The mixture A₅B₅C₂ in a three-dimensional trap, with Coulomb forces

Five bosons A of mass 2, five bosons B of mass 3 and two bosons C of mass 4 move in ℝ³, each with p²/2m + ½mx² (ħ = ω = 1). A pair at distance r has V = 0.25/r for AA, V = 0.5/r for AB, V = 0.25/r for AC, V = 1/r for BB, V = 0.5/r for BC and V = 0.25/r for CC. E is the ground-state energy.

Bounds, including those on the pairs' levels, are rounded outwards (lower ones down, upper ones up). The gap and its percentage come from the printed numbers.

The total mass is 10 + 15 + 8 = 33. Post's identity makes H − 3/2 a sum of pair terms ½wp² + ½kr² + V, with k = mm′/33 and w = (m + m′)²/(33mm′). Bazley's projection certifies their levels.
pair | number | k | w | √(wk) | first order | level ≥
AA | 10 | 4/33 | 4/33 | 0.1212 | 0.1818 + 0.2821 | 0.4085
AB | 25 | 2/11 | 25/198 | 0.1515 | 0.2273 + 0.6180 | 0.6736
AC | 10 | 8/33 | 3/22 | 0.1818 | 0.2727 + 0.3257 | 0.5453
BB | 10 | 3/11 | 4/33 | 0.1818 | 0.2727 + 1.3820 | 1.1355
BC | 10 | 4/11 | 49/396 | 0.2121 | 0.3182 + 0.7387 | 0.8694
CC | 1 | 16/33 | 4/33 | 0.2424 | 0.3636 + 0.3989 | 0.7014
So E ≥ 1.5 + 10 × 0.4085 + 25 × 0.6736 + 10 × 0.5453 + 10 × 1.1355 + 10 × 0.8694 + 0.7014 = 48.6284.

The internal kinetic energy of A₅, B₅ and C₂ can be reshared, since any normalized mix of pᵢ − P/N, pⱼ − P′/N′ and two species' relative momentum is conjugate to r, with P and P′ their total momenta. A share s from N bosons of total mass M gives like pairs w = 4s/M, and n unlike pairs √w = Σ√(s(N − 1)²/Mn) + √((M + M′)²/33MM′n). A gives 0.31 (was 10/33) to AA, 0.41 (was 5/11) to AB and 0.28 (was 8/33) to AC; B gives 0.31 (was 10/33) to AB, 0.43 (was 5/11) to BB and 0.26 (was 8/33) to BC; C gives 0.33 (was 10/33) to AC, 0.4 (was 5/11) to BC and 0.27 (was 8/33) to CC (1.6 s to optimize).
pair | w, rounded down | √(wk) | first order | level ≥
AA | 0.31 × 2/5 ≥ 0.12400 | 0.1226 | 0.1839 + 0.2805 | 0.4099
AB | [√(0.41 × 8/125) + √(0.31 × 16/375) + √(1/198)]² ≥ 0.12114 | 0.1484 | 0.2226 + 0.6245 | 0.6706
AC | [√(0.28 × 4/25) + √(0.33 × 1/80) + √(27/2200)]² ≥ 0.14951 | 0.1904 | 0.2856 + 0.3183 | 0.5545
BB | 0.43 × 4/15 ≥ 0.11466 | 0.17684 | 0.2653 + 1.4013 | 1.1309
BC | [√(0.26 × 8/75) + √(0.4 × 1/80) + √(529/39600)]² ≥ 0.12448 | 0.21276 | 0.3191 + 0.7376 | 0.8700
CC | 0.27 × 1/2 ≥ 0.13500 | 0.25584 | 0.3838 + 0.3883 | 0.7161
Now E ≥ 1.5 + 10 × 0.4099 + 25 × 0.6706 + 10 × 0.5545 + 10 × 1.1309 + 10 × 0.8700 + 0.7161 = 48.6341.

From above take exp(−½Σar²), with a = 0.075 for AA, 0.078 for AB, 0.17 for AC, 0.048 for BB, 0.2 for BC and 0.33 for CC. A pair has ⟨r²⟩ = (3/2)R and ⟨1/r⟩ = 2/√(πR), where R is its resistance in a network of conductances a. Modes within A have stiffness 5 × 0.075 + 5 × 0.078 + 2 × 0.17 = 1.105, within B have stiffness 5 × 0.078 + 5 × 0.048 + 2 × 0.2 = 1.03 and within C have stiffness 5 × 0.17 + 5 × 0.2 + 2 × 0.33 = 2.51. Energies are rounded up.
pair | R | (3/4)a(1/m + 1/m′) | (3/4)kR | ⟨V⟩ | all such pairs
AA | 2/1.105 ≈ 1.810 | 0.0563 | 0.1646 | 0.2097 | 4.3060
AB | (4/5)/1.105 + (4/5)/1.03 + 1/2.869 ≈ 1.8492 | 0.0488 | 0.2522 | 0.4149 | 17.8975
AC | (4/5)/1.105 + (1/2)/2.51 + 1/2.687 ≈ 1.2953 | 0.0957 | 0.2356 | 0.2479 | 5.7920
BB | 2/1.03 ≈ 1.9417 | 0.0240 | 0.3972 | 0.8098 | 12.3100
BC | (4/5)/1.03 + (1/2)/2.51 + 1/2.908 ≈ 1.3198 | 0.0875 | 0.3600 | 0.4912 | 9.3870
CC | 2/2.51 ≈ 0.7968 | 0.1238 | 0.2898 | 0.3161 | 0.7297
With the centre of mass, E ≤ 51.9222.

So 48.6341 ≤ E ≤ 51.9222. The gap 3.2881 is 12% of the trial state's Σ|⟨V⟩| = 28.3, and resharing gained little. Gaussians of the unrounded widths overshoot the reshared levels by totals of 0.1578 for AA, 1.1408 for AB, 0.1557 for AC, 1.2039 for BB, 0.5194 for BC and 0.0169 for CC, leaving 0.0936 for the trial state's extra kinetic energy and rounding.

Scaling every V gives:
V for AB | A's share to AB | Post | reshared | upper
0.1/r | 0.41 | 25.784 | 25.800 | 26.082
2/r | 0.44 | 104.429 | 104.428 | 119.224